Random isotopes in a harmonic fcc lattice: the zero-point energy

Atoms of mass 1 (A) and 2 (B) on an infinite fcc lattice with alternating (001) layers of A and B atoms move in three dimensions. A spring along the unit vector d costs ½K(d·(x_i − x_j))², with K = 1 to first neighbours (6 springs per atom). Independently, with probability 1/3, each B atom has its mass multiplied by 1/2.
Bound the quantum ground-state energy per atom, e, with ħ = 1.

Bounds and ranges, including those in percent, are rounded outwards (lower ends down, upper ends up). Gaps and other percentages come from the printed bounds.

Let ξ = 1 or 2 be the factor on a B atom's inverse mass, so that ξ_k = ⟨ξᵏ⟩ = 4/3, 2, 10/3, 6. With D the force-constant matrix in mass-weighted coordinates, e = ½ tr √D per atom. This is 2.470254 to 2.470979 if every ξ = 1, and 2.892050 to 2.892627 if every ξ = 2. It is jointly concave in the ξ's and, as a trace norm, jointly convex in their square roots. By Jensen's inequality, the uniform crystal with ξ = 4/3 gives e ≤ 2.62796, and that with ξ = 1.295 ≤ ⟨√ξ⟩² gives e ≥ 2.61032. With Φ the force constants, D has the spectrum of D′ = √Φ M⁻¹ √Φ, which is linear in the ξ's. Raising one ξ lowers D′^(−1/2), and with it the slope of e in any other, so e is also concave in the probability. Two pure domains thus give e ≥ 2/3 × 2.470254 + 1/3 × 2.892050 ≥ 2.61085.

At most μ₀ = 3 modes per atom can have ω > 0. The moments μ_k = tr Dᵏ per atom are sums over closed walks on the atoms. Staying has the matrix weight Σ K ddᵀ/m, and stepping along a spring −K ddᵀ/m. Using one B atom j times brings a factor ξ_j:
μ₁ = 6 + 3ξ₁ = 10
μ₂ = 26 + 4ξ₁ + 6ξ₂ + ½ξ₁² = 398/9
μ₃ = 120 + (51/2)ξ₁ + 12ξ₂ + ¾ξ₁² + 12ξ₃ + 3ξ₁ξ₂ = 682/3
μ₄ = 582 + 152ξ₁ + 74ξ₂ + (41/4)ξ₁² + 32ξ₃ + 6ξ₁ξ₂ + 24ξ₄ + 8ξ₁ξ₃ + (33/8)ξ₂² + ¼ξ₁²ξ₂ = 2541/2

Now 2e sums ω over the modes, and μ_k sums ω²ᵏ. By Hölder's inequality, e ≤ ½√(μ₀μ₁) ≤ 2.7387 and e ≥ ½√(μ₁³/μ₂) ≥ 2.3776. Polynomials that are nonnegative for ω ≥ 0 and have no odd power beyond ω, summed over the modes, do better:
(ω − 1.5)²(ω − 2.5)²(ω² + 8ω + 19.75) = ω⁶ − 20.75ω⁴ + 238.1875ω² − 480ω + 277.734375 ≥ 0, so 960e ≤ 277.734375μ₀ + 238.1875μ₁ − 20.75μ₂ + μ₃, or e ≤ 2.6301.
ω(ω − 1.5)²(ω − 2.5)²(316ω³ + 2528ω² + 7201ω + 7680) = 316ω⁸ − 5597ω⁶ + 36387.25ω⁴ − 129135.9375ω² + 108000ω ≥ 0, so 216000e ≥ 129135.9375μ₁ − 36387.25μ₂ + 5597μ₃ − 316μ₄, or e ≥ 2.5608.

Such polynomials with n double roots need the moments up to μ_2n, and the best roots are Gauss nodes. The moments are exact, from an expansion in the fluctuations of ξ with the listed number of terms.
n | μ_2n/μ_(2n−1) | terms | e ≥ | e ≤ | gap/upper bound | seconds from n − 1 to n
2 | 5.59 | 3786 | 2.562 | 2.627 | 2.5% | 0.02
3 | 6.07 | 29302 | 2.5961 | 2.6158 | 0.75% | 0.09
4 | 6.33 | 196954 | 2.6052 | 2.6133 | 0.31% | 0.7
5 | 6.50 | 1279978 | 2.60853 | 2.61239 | 0.15% | 5
The moments haven't caught up with the lower bound from uniform crystals, and 2.61085 ≤ e ≤ 2.61239.

The random mixture lies at most 0.059% above two pure domains. At other probabilities, with n = 4 or the domains for the lower bound:
probability | μ₁ | μ₂ | e ≥ | e ≤ | excess over domains
0.1 | 9.3 | 38.805 | 2.51243 (domains) | 2.51469 | at most 0.090%
0.25 | 9.75 | 42.28125 | 2.57570 (domains) | 2.57807 | at most 0.092%
0.5 | 10.5 | 48.125 | 2.68115 (domains) | 2.68349 | at most 0.088%
0.75 | 11.25 | 54.03125 | 2.78660 (domains) | 2.78872 | at most 0.077%
0.9 | 11.7 | 57.605 | 2.84987 (domains) | 2.85178 | at most 0.068%